Frustrating spins 1/2 on an 8-site fragment of the triangular lattice

All 8 sites have spin s = 1/2. H = Σ J Sᵢ·Sⱼ over 13 bonds:
J = 1 on 1–3, 1–4, 2–3, 3–6, 3–7, 4–5, 4–7, 4–8
J = x on 2–6, 3–4, 5–8, 6–7, 7–8
As x rises from 0, bound the first point x* at which the ground state's total spin changes.

Bounds are rounded outwards (lower ones down, upper ones up), and the intercepts and slopes of the states' lines are rounded up. Percentages come from the printed bounds.

Write H = A + xB. For x ≤ 0, Lieb–Mattis applies to the sublattices {1,2,5,6,7,8} and {3,4}, of spins 6×1/2 = 3 and 2×1/2 = 1, so S = 2. Let E be the lowest energy with S = 2, and F that of the other 4 sectors. Certified diagonalization (<0.1 s) gives, at x = 0:
S | multiplets | energy ≥ | slope ⟨B⟩ ≤
0 | 14 | −2.351 | 0.498
1 | 28 | −2.689 | 0.820
2 | 20 | −2.957 | 1.144
3 | 7 | −0.781 | 1.209
4 | 1 | 1.999 | 1.251

Split B into solvable pieces, with S(…) summing spins:
  S₆·S(2,7) ≥ −(1/2)×(1 + 1) = −1; likewise S₈·S(5,7)
  S₃·S₄ ≥ −(1/2)×(1/2 + 1) = −0.75
So B ≥ −2×1 − 0.75 = −2.75. By Weyl, F ≥ −2.689 − 2.75x while E's state at x = 0 gives E ≤ −2.956 + 1.144x, so x* ≥ 0.267/3.894 ≥ 0.0685.

E and F are concave, so they lie above their chords and below their states' lines ⟨A⟩ + x⟨B⟩. The spin holds while one of E's lines is under F's chords, and has changed once one of F's lines is under E's chords. A coarse scan first finds the spin changed at x = 0.5, so start there.
x = 0.5: E ≥ −2.399 with line −2.939 + 1.084x, and F ≥ −2.757 (S = 0) with line −1.95 − 1.612x.
  −2.956 + 1.144x minus F's chord is −0.267 at 0 and 0.373 at 0.5, so x* ≥ 0.5×0.267/0.64 ≥ 0.20.
  −1.95 − 1.612x minus E's chord is 1.007 at 0 and −0.357 at 0.5, so x* ≤ 0.5×1.007/1.364 ≤ 0.37.
x = 0.3: E ≥ −2.618 with line −2.951 + 1.113x, and F ≥ −2.532 (S = 1) with line −2.535 + 0.013x.
  [0, 0.3] is safe: at worst, at 0.3, −2.617 < −2.532.
  −2.951 + 1.113x minus F's chord is −0.0851 at 0.3 and 0.3625 at 0.5, so x* ≥ 0.3 + 0.2×0.0851/0.4476 ≥ 0.338.
  −1.95 − 1.612x minus E's chord is 0.1844 at 0.3 and −0.357 at 0.5, so x* ≤ 0.3 + 0.2×0.1844/0.5414 ≤ 0.369.
x = 0.38: E ≥ −2.53 with line −2.947 + 1.103x, and F ≥ −2.572 (S = 1) with line −2.356 − 0.567x.
  −2.951 + 1.113x minus F's chord is −0.0851 at 0.3 and 0.04394 at 0.38, so x* ≥ 0.3 + 0.08×0.0851/0.12904 ≥ 0.3527.
  −2.356 − 0.567x minus E's chord is 0.0919 at 0.3 and −0.04146 at 0.38, so x* ≤ 0.3 + 0.08×0.0919/0.13336 ≤ 0.3552.
x = 0.354: E ≥ −2.5579 with line −2.9492 + 1.1057x, and F ≥ −2.5572 (S = 1) with line −2.3627 − 0.5493x.
  [0.3, 0.354] is safe: at worst, at 0.354, −2.5577 < −2.5572.
  −2.9492 + 1.1057x minus F's chord is −0.0005822 at 0.354 and 0.042966 at 0.38, so x* ≥ 0.354 + 0.026×0.0005822/0.0435482 ≥ 0.3543.
  −2.3627 − 0.5493x minus E's chord is 0.0007478 at 0.354 and −0.041434 at 0.38, so x* ≤ 0.354 + 0.026×0.0007478/0.0421818 ≤ 0.3545.

So 0.3543 ≤ x* ≤ 0.3545. The width is 0.056% of the lower end, and Weyl's bound reached 19% of that end. To first order in x, S = 1 would cross at (−2.689 + 2.957)/(1.144 − 0.82) ≈ 0.827. Classical spins start to cant near 0.333. Further diagonalization finds a ground state with S = 1 at x = 0.356; S = 0 at x = 0.5, 1, 1.5, 2, 3, 5 and 10.